Heisenberg square-lattice fragment of five spins with a staggered mode

With Pauli matrices X, Y, Z, and no cut-off on the quanta, whose energy is the unit,
H = h + a†a + gV(a + a†), g = 0.5,
h = X₁X₂ + Y₁Y₂ + Z₁Z₂ + X₂X₃ + Y₂Y₃ + Z₂Z₃ + X₂X₅ + Y₂Y₅ + Z₂Z₅ + X₃X₄ + Y₃Y₄ + Z₃Z₄ + X₄X₅ + Y₄Y₅ + Z₄Z₅,
V = Z₁ − Z₂ + Z₃ − Z₄ + Z₅.
Enclose the lowest energy E.

Bounds are rounded outwards (lower ones down, upper ones up). Gaps come from the printed numbers.

h has the lowest level −8.806. With |A|² = A†A, dropping |a + gV|² leaves h − 0.25V² ≥ −13.190, where
V² = 5 − 2(Z₁Z₂ − Z₁Z₃ + Z₁Z₄ − Z₁Z₅ + Z₂Z₃ − Z₂Z₄ + Z₂Z₅ + Z₃Z₄ − Z₃Z₅ + Z₄Z₅).
The bound ignores the commutators
C = [h, V] = 4i(X₁Y₂ − Y₁X₂ − X₂Y₃ + Y₂X₃ − X₂Y₅ + Y₂X₅ + X₃Y₄ − Y₃X₄ − X₄Y₅ + Y₄X₅),
D = [V, C] = −16(X₁X₂ + Y₁Y₂ + X₂X₃ + Y₂Y₃ + X₂X₅ + Y₂Y₅ + X₃X₄ + Y₃Y₄ + X₄X₅ + Y₄Y₅),
C†C = 160 − 32(Z₁Z₂ − X₁X₃ − Y₁Y₃ − X₁X₅ − Y₁Y₅ + Z₂Z₃ + Z₂Z₅ + Z₃Z₄ + Z₄Z₅) + 64(X₂X₄ + Y₂Y₄ + X₃X₅ + Y₃Y₅) + 32(X₁Y₂X₃Y₄ − X₁Y₂Y₃X₄ − Y₁X₂X₃Y₄ + Y₁X₂Y₃X₄ − X₁Y₂X₄Y₅ + X₁Y₂Y₄X₅ + Y₁X₂X₄Y₅ − Y₁X₂Y₄X₅ − X₂X₃Y₄Y₅ − X₂Y₃Y₄X₅ − Y₂X₃X₄Y₅ − Y₂Y₃X₄X₅) + 64(X₂Y₃X₄Y₅ + Y₂X₃Y₄X₅).

Eigenstates have ⟨[H, Va]⟩ = ⟨(C − V)a − gV²⟩ = 0. Adding cg times this and its adjoint turns the square into |a + g(1 − c)V − gcC|², and leaves h − g²[(1 + c²)V² − c(1 − c)D + c²C†C]. Its lowest level, a lower bound on E for any c, is at least −12.926 at c = 0.02, −12.829 at 0.03, −12.705 at 0.05, −12.875 at 0.1 and −13.924 at 0.15 (near the best of eleven values tried, 10 ms in all). For c = 0.05 the operator is
h − 0.250625V² + 0.011875D − 0.000625C†C = −1.353125 + 0.81(X₁X₂ + Y₁Y₂ + X₂X₃ + Y₂Y₃ + X₂X₅ + Y₂Y₅ + X₃X₄ + Y₃Y₄ + X₄X₅ + Y₄Y₅) + 1.52125(Z₁Z₂ + Z₂Z₃ + Z₂Z₅ + Z₃Z₄ + Z₄Z₅) − 0.02(X₁X₃ + Y₁Y₃ + X₁X₅ + Y₁Y₅) − 0.50125(Z₁Z₃ − Z₁Z₄ + Z₁Z₅ + Z₂Z₄ + Z₃Z₅) − 0.04(X₂X₄ + Y₂Y₄ + X₃X₅ + Y₃Y₅) − 0.02(X₁Y₂X₃Y₄ − X₁Y₂Y₃X₄ − Y₁X₂X₃Y₄ + Y₁X₂Y₃X₄ − X₁Y₂X₄Y₅ + X₁Y₂Y₄X₅ + Y₁X₂X₄Y₅ − Y₁X₂Y₄X₅ − X₂X₃Y₄Y₅ − X₂Y₃Y₄X₅ − Y₂X₃X₄Y₅ − Y₂Y₃X₄X₅) − 0.04(X₂Y₃X₄Y₅ + Y₂X₃Y₄X₅).

The adiabatic bound works with the coordinate q = (a + a†)/2 instead. The zero-point energy of an oscillator of frequency κ gives a†a ≥ (1 − κ²)q² − (1 − κ)/2, and what is left can be minimized at each q. The lowest level of h + qV is concave in q, so it lies above its chords, and its slope is at most 5 in size. At q = 0, ±0.4, …, ±3.2 it is at least −8.807, −9.911, −11.355, −12.982, −14.712, −16.509, −18.348, −20.219, −22.112. With κ = 0.05 the worst piece is −7.314 − 4.5975q + 0.9975q² − 0.475, at q ≈ 2.305, so E ≥ −13.087. A finer and wider grid gives −13.084 at κ = 0.05, and a coherent state at q = 2.3 gives E ≤ −12.594.

Ritz gives −9.842 with 1 quantum, −10.612 with 2, −11.602 with 4, −12.424 with 8 and −12.62042 with 16. From below, E ≥ x if every 32×32 pivot Fₙ = h + n − x − (n + 1)g²VFₙ₊₁⁻¹V is positive, where a completed square shows Fₙ ≥ n/2 for large n. With that and Ritz at 44 quanta, E is in [−12.6209162, −12.6209161] (0.1 s). Relative to the shift from h's level (≈ 3.81) the gaps are 15% (square), 2.2% (commutator) and 12% (adiabatic).

uncertified means | h | V² | D | C†C
lowest level at c = 0 | −8.03 | 20.64 | 61.57 | 254.98
at c = 0.05 | −7.57 | 22.14 | 49.88 | 279.51
Ritz state, with ⟨a†a⟩ ≈ 5.3 | −7.28 | 22.73 | 43.48 | 311.86

As g varies, with the lower bounds on the left:
g | square | commutator (c) | adiabatic (κ) | E | coherent state
0.125 | −9.024 | −8.937 (0.15) | −9.134 (0.65) | [−8.910, −8.909] | −8.886
0.25 | −9.727 | −9.413 (0.1) | −9.691 (0.3) | [−9.333, −9.332] | −9.270
0.375 | −11.056 | −10.560 (0.1) | −10.897 (0.1) | [−10.470, −10.469] | −10.421
0.5 | −13.190 | −12.705 (0.05) | −13.084 (0.05) | [−12.621, −12.620] | −12.594
0.75 | −20.185 | −19.835 (0.03) | −20.294 (0) | [−19.803, −19.802] | −19.787
1 | −30.703 | −30.466 (0.02) | −30.947 (0) | [−30.450, −30.449] | −30.444